Weighted clusters for the spin-1/2 Heisenberg model on a modulated triangular lattice, J = (0.6, 1, 1, 0.2)

Spins 1/2 sit on an infinite triangular lattice with a periodic pattern of couplings. Its 2D cell has three sites (A, B1, B2), and A(1,0) is A shifted by (1,0) cells. Each cell's nine bonds form four symmetry classes:
class 1, J₁ = 0.6: A–A(1,0) (making chains)
class 2, J₂ = 1: B1–B1(1,0), B2–B2(1,0) (making chains)
class 3, J₃ = 1: A–B1, A–B1(−1,0), A–B2, A–B2(1,0) (making one-dimensional strands)
class 4, J₄ = 0.2: B1–B2(0,1), B1–B2(1,1) (making chains)
H = Σ J Sᵢ·Sⱼ counts each bond once, with ħ = 1. Bound the ground-state energy per site, e.

Bounds are rounded outwards (lower ones down, upper ones up). Gaps and percentages come from the printed numbers.

Let c₁, c₂, c₃, c₄ be the means of ⟨S·S⟩ over each class. Then e = 0.2 c₁ + (2/3)c₂ + (4/3)c₃ + (2/15)c₄. Adding angular momenta shows 2c₁ ≥ −1 on a two-arm star (A, A(1,0), A(−1,0)), c₂ + 2c₄ ≥ −3/4 on a triangle (B1, B1(−1,0), B2(0,1)), c₁ + 2c₃ ≥ −3/4 on a triangle (A, B1, A(1,0)) and c₂ + 2c₃ ≥ −3/4 on a triangle (A, B1, B1(−1,0)). Multiplying by 1/15, 1/15, 1/15 and 0.6 and summing gives e ≥ −0.6167.

Any state bounds e from above. These repeat a unit along the given cell vectors, perhaps with commuting or disjoint gates on top, so that interval arithmetic can evaluate them on the infinite lattice.
optimized unit | repeated by | e ≤
nine unentangled spins | (2,−1) (1,1) | −0.2916
nine spins with 27 commuting gates exp(−iθSᶻSᶻ), one a bond, in local axes | (2,−1) (1,1) | −0.4098
one 15-site cluster | (4,−1) (1,1) | −0.4413
one 15-site cluster joined by one 4-site and one 3-site gate | (4,−1) (1,1) | −0.4498

For Anderson's cluster bound, spread one cell's total couplings, 0.6 for c₁, 2 for c₂, 4 for c₃ and 0.4 for c₄, over the matching terms in a cluster, to make an operator W. Averaged over its symmetry copies, ⟨W⟩ = 3e in the ground state, so e ≥ λ/3 for its lowest eigenvalue λ. The weights can be tuned, and other terms added with weights that cancel over equivalent places, since neither changes that average. These are six of 49 clusters tried with tuned weights, each the best trade-off of bound and simplicity in its size range, except IV, picked as a weaker contrast:
I, B1 with its six neighbours: B1, A, A(1,0), B1(1,0), B1(−1,0), B2(0,1), B2(1,1)
II, a class-3 bond with seven of its eight neighbours: A, B1, A(1,0), B1(−1,0), B2(0,1), B1(1,0), B2(1,1), A(−1,0), B2(1,0)
III, a class-3 bond with its eight neighbours and one further site: A, B1, A(1,0), B1(−1,0), B2(0,1), B1(1,0), B2(1,1), A(−1,0), B2(1,0), B2, B1(−2,0)
IV, A with its six neighbours and four further sites: A, A(1,0), A(−1,0), B1, B2, B1(−1,0), B2(1,0), B1(0,−1), B2(0,1), A(2,0), A(−2,0)
V, A with its six neighbours and six further sites: A, A(1,0), A(−1,0), B1, B2, B1(−1,0), B2(1,0), B1(0,−1), B2(0,1), B1(1,0), B2(−1,0), B1(−2,0), B2(2,0)
VI, A with its six neighbours and eight further sites: A, A(1,0), A(−1,0), B1, B2, B1(−1,0), B2(1,0), B1(0,−1), B2(0,1), A(2,0), A(−2,0), B1(1,0), B2(−1,0), B1(−2,0), B2(2,0)

The table has certified lower bounds on e, with the number of free weights in brackets. The gap is from a row's best bound to the best trial state's energy, relative to that energy's magnitude, 0.4498.
cluster | sites | bonds by class | equal weights | tuned weights | added pair terms | added four-site terms | gap | seconds
I | 7 | 1+3+4+4 | −0.7076 | −0.5559 (3) | none free | −0.5553 (4) | 23% | 0.1
II | 9 | 2+3+7+4 | −0.7137 | −0.5345 (12) | −0.5311 (21) | −0.5145 (148) | 14% | 4
III | 11 | 2+5+10+4 | −0.5996 | −0.5045 (17) | −0.5012 (36) | not run | 11% | 1
IV | 11 | 4+2+8+4 | −0.6782 | −0.5935 (2) | −0.5935 (4) | −0.5935 (14) | 32% | 0.3
V | 13 | 2+6+12+4 | −0.5292 | −0.4963 (3) | −0.4932 (6) | not run | 9.6% | 0.7
VI | 15 | 4+6+16+4 | −0.5521 | −0.4891 (5) | −0.4888 (11) | not run | 8.7% | 12
On VI, tuned weights close 62% of the gap from −0.5521 and added pair terms 0.29%. The 9 sites of II beat the 11 of IV by 0.079.

Number the sites of VI from 1 to 15. Each row's terms share its weight evenly.
for | terms | equal weight | mean in a ground state of that W | tuned weight
c₁ | 1–2, 1–3 | 0.3 | −0.292 | 0.44
c₁ | 2–10, 3–11 | 0.3 | −0.134 | 0.16
c₂ | 4–6, 5–7 | 2/3 | −0.265 | 0.92
c₂ | 4–12, 5–13, 6–14, 7–15 | 4/3 | −0.387 | 1.08
c₃ | 1–4, 1–5, 1–6, 1–7 | 1 | −0.131 | 1.58
c₃ | 2–4, 2–7, 3–5, 3–6 | 1 | −0.167 | 1.38
c₃ | 2–12, 2–15, 3–13, 3–14 | 1 | −0.099 | 0.97
c₃ | 10–12, 10–15, 11–13, 11–14 | 1 | −0.396 | 0.07
c₄ | 4–9, 5–8, 6–9, 7–8 | 0.4 | −0.110 | 0.4
Equal weights let c₃ be −0.396 on 10–12 but −0.099 on the equivalent 2–12. Tuning gives these two terms the weights 0.018 and 0.24, and both means become −0.153 in a mixture of the tuned W's lowest states. For total Sᶻ = 1/2, 3/2, 5/2, 7/2, 9/2, W's lowest levels are −1.4677, −1.4677, −1.4677, −1.4254, −1.1050, and no other sector goes below the least of them. With these rounded weights, interval Cholesky factorization proves W ≥ −1.4677, so e ≥ −0.4893. The table's −0.4891 comes from a separate certificate, with the weights tuned to seven decimals.

The best lower bound is the table's entry for VI with added pair terms, whose certificate isn't printed. So −0.4888 ≤ e ≤ −0.4498, which is 0.1582 to 0.1972 below the unentangled state's −0.2916. Diagonalizing 18 sites with periods (3,0) (1,−2) gives an uncertified −0.4743.
uncertified mean | optimum of cluster VI | best trial state | difference × coefficient in e
c₁ | −0.2391 | −0.2131 | 0.0052
c₂ | −0.3400 | −0.2924 | 0.0317
c₃ | −0.1530 | −0.1572 | −0.0056
c₄ | −0.0763 | −0.0212 | 0.0073
The last column adds up to 0.0386, which differs from cluster VI's gap of 0.0390 owing to rounding.

Retuning cluster V, without added terms, at other values of J₃ gives these bounds, beside its uncertified means:
J₃ | e ≥ | c₁ | c₂ | c₃ | c₄
0.25 | −0.4367 | −0.50 | −0.50 | −0.01 | −0.03
0.5 | −0.4420 | −0.48 | −0.49 | −0.02 | −0.03
0.75 | −0.4570 | −0.42 | −0.43 | −0.08 | −0.04
1.25 | −0.5566 | −0.12 | −0.26 | −0.21 | −0.09
1.5 | −0.6429 | 0.01 | −0.05 | −0.29 | −0.23
2 | −0.8499 | 0.11 | 0.14 | −0.34 | −0.35
Used as a trial state at another J₃, the original ground state has energy e + ((4/3)c₃)(J₃ − 1), which can't be below that row's bound. Since e ≤ −0.4498, J₃ = 1.5 gives c₃ ≥ (−0.6429 + 0.4498)/(2/3) ≥ −0.290 and J₃ = 0.25 gives c₃ ≤ (−0.4367 + 0.4498)/(−1) ≤ −0.013.